Ground-state bootstrap of a Kerr oscillator with one-, three- and four-photon driving

A bosonic mode a has, with no cut-off on the number of quanta,
  H = a†²a² + a†a − (a† + a) − 0.25(a†³ + a³) + 0.1(a†⁴ + a⁴).
Bound its lowest eigenvalue E₀ on both sides.

Bounds, including derived ones, are rounded outwards (lower ones down, upper ones up). Widths and growth factors come from the printed numbers, and keep two significant digits.

Means are taken in a ground state, averaged over complex conjugation, so they are real. The equation of motion is
  [a, H] = 0.4a†³ + 2a†a² − 0.75a†² + a − 1
For y(m, n) = ⟨a†ᵐaⁿ⟩, stationarity is the recursion
  −0.4n y(m + 3, n − 1) + 2(m − n) y(m + 1, n + 1) + 0.4m y(m − 1, n + 3) + 0.75n y(m + 2, n − 1) − 0.75m y(m − 1, n + 2) − 0.6n(n − 1) y(m + 2, n − 2) + (m − n)(m + n) y(m, n) + 0.6m(m − 1) y(m − 2, n + 2) + 0.75n(n − 1) y(m + 1, n − 2) + n y(m, n − 1) − m y(m − 1, n) − 0.75m(m − 1) y(m − 2, n + 1) − 0.4n(n − 2)(n − 1) y(m + 1, n − 3) + 0.4m(m − 2)(m − 1) y(m − 3, n + 1) + 0.25n(n − 2)(n − 1) y(m, n − 3) − 0.25m(m − 2)(m − 1) y(m − 3, n) − 0.1n(n − 3)(n − 2)(n − 1) y(m, n − 4) + 0.1m(m − 3)(m − 2)(m − 1) y(m − 4, n) = 0
Some of its first cases, as ⟨[O, H]⟩ = 0, are
  O = a: 0.4⟨a³⟩ + 2⟨a†a²⟩ − 0.75⟨a²⟩ + ⟨a⟩ − 1 = 0
  O = a²: 4.8⟨a†a³⟩ − 1.5⟨a†a²⟩ + 5.2⟨a²⟩ − 3.5⟨a⟩ = 0
  O = a†a²: −0.4⟨a⁵⟩ + 0.8⟨a†a⁴⟩ + 2⟨a†²a³⟩ + 0.75⟨a⁴⟩ − 1.5⟨a†a³⟩ + 1.2⟨a³⟩ + 3⟨a†a²⟩ − 0.5⟨a²⟩ − 2⟨a†a⟩ = 0
  O = a³: 6⟨a†a⁴⟩ + 1.2⟨a†²a³⟩ − 2.25⟨a†²a²⟩ + 9⟨a³⟩ + 3.6⟨a†a²⟩ − 3⟨a²⟩ − 4.5⟨a†a⟩ + 2.4⟨a⟩ − 1.5 = 0
No operator lowers the ground energy, so ⟨O†[H, O]⟩ ≥ 0:
  O = a: −0.4⟨a⁴⟩ − 2⟨a†²a²⟩ + 0.75⟨a³⟩ − ⟨a†a⟩ + ⟨a⟩ ≥ 0
  O = a†: 0.4⟨a⁴⟩ + 2⟨a†²a²⟩ − 0.75⟨a³⟩ + 5⟨a†a⟩ − ⟨a⟩ + 1 ≥ 0
  O = a†a: −1.6⟨a⁴⟩ + 2.25⟨a³⟩ + ⟨a⟩ ≥ 0
  O = a²: −0.8⟨a†a⁵⟩ − 4⟨a†³a³⟩ + 1.5⟨a†a⁴⟩ − 1.2⟨a⁴⟩ − 4⟨a†²a²⟩ + 1.5⟨a³⟩ + 2⟨a†a²⟩ ≥ 0
  O = a†²: 0.8⟨a†a⁵⟩ + 4⟨a†³a³⟩ − 1.5⟨a†a⁴⟩ + 2.8⟨a⁴⟩ + 28⟨a†²a²⟩ − 4.5⟨a³⟩ − 2⟨a†a²⟩ + 40⟨a†a⟩ − 4⟨a⟩ + 8 ≥ 0

For a short certificate, H equals −0.88 + v†Gv, where the positive pivots of G's Gaussian elimination show that it is a sum of squares:
  v = (a², a†², a, a†, 1), G = [0.9802, 0.1, 0.04353, −0.1665, −0.2868; 0.1, 0.0198, −0.0835, −0.04353, 0.04937; 0.04353, −0.0835, 0.8185, 0.23743, −0.7425; −0.1665, −0.04353, 0.23743, 0.1023, −0.17044; −0.2868, 0.04937, −0.7425, −0.17044, 0.7381], pivots ≈ 0.98, 0.0096, 0.011, 3.7×10⁻⁴, 0.0017
So E₀ ≥ −0.88.

By themselves, squares O†O with O above degree 2 add nothing, since their leading terms can't cancel. They count in the rows that impose both ⟨O†O⟩ ≥ 0 and ⟨O†[H, O]⟩ ≥ 0. The table has the least and greatest ⟨H⟩ that the constraints allow, for all O up to a degree, from exactly checked semidefinite duals. The width between them is relative to 0.0368, the best upper bound's gain over the best coherent state, whose energy is about −0.8006.

constraints | free moments | lower | upper | width | seconds
squares only | 8 | −0.8501 | none | — | 0.01
both, degree 2 | 9 | −0.8501 | −0.7253 | 3.4 | 0.02
both, degree 3 | 12 | −0.83757 | −0.8298 | 0.21 | 0.05
both, degree 4 | 15 | −0.837444730 | −0.837444654 | 2.1×10⁻⁶ | 0.07
both, degree 5 | 18 | −0.8374447171 | −0.8374447170 | 2.7×10⁻⁹ | 0.2

A trial state with 70 oscillator states gives E₀ ≤ −0.8374447170. With constraints left out at degree 4, each bound's distance from the opposite end of the best interval, [−0.8374447171, −0.8374447170], grows by the factor in brackets:

restriction | lower | upper
O above degree 2 only annihilates | −0.8443 (×5.3×10⁵) | −0.7667 (×1.1×10⁶)
O above degree 2 has at most one creation operator | −0.8398 (×1.8×10⁵) | −0.7675 (×1.1×10⁶)
⟨O†[H, O]⟩ ≥ 0 only to degree 3, stationarity kept | −0.837444730 (×1.0) | −0.83744460 (×1.9)
⟨O†O⟩ only to degree 3 | −0.837504 (×4600) | −0.83645 (×16000)

With ⟨H⟩ at most the trial state's energy, the constraints bound other means, beside uncertified values.

mean of | certified at degree 4 | an optimum with squares only
a†a | [0.47578, 0.47580] | 0.48
a†²a² | [0.14845, 0.14846] | 0.17
a† + a | [1.34726, 1.34727] | 1.36
a†² + a² | [0.74929, 0.74930] | 0.76

The best coherent state, rounded to a = 0.7, gives E₀ ≤ −0.7933. On the Fock states |0⟩, |1⟩, |2⟩, |3⟩, |4⟩,
  H = [0, −1, 0, −0.25√6, 0.2√6; −1, 1, −√2, 0, −0.5√6; 0, −√2, 4, −√3, 0; −0.25√6, 0, −√3, 9, −2; 0.2√6, −0.5√6, 0, −2, 16],
and the vector (1, 0.78, 0.27, 0.12, 0.04) gives E₀ ≤ −0.8343. The ratio ⟨a†²a²⟩/⟨a†a⟩² is in [0.6557, 0.6559], so the number distribution is narrower than Poisson's. The variance of a + a† is in [0.8857, 0.8858], below the vacuum's 1.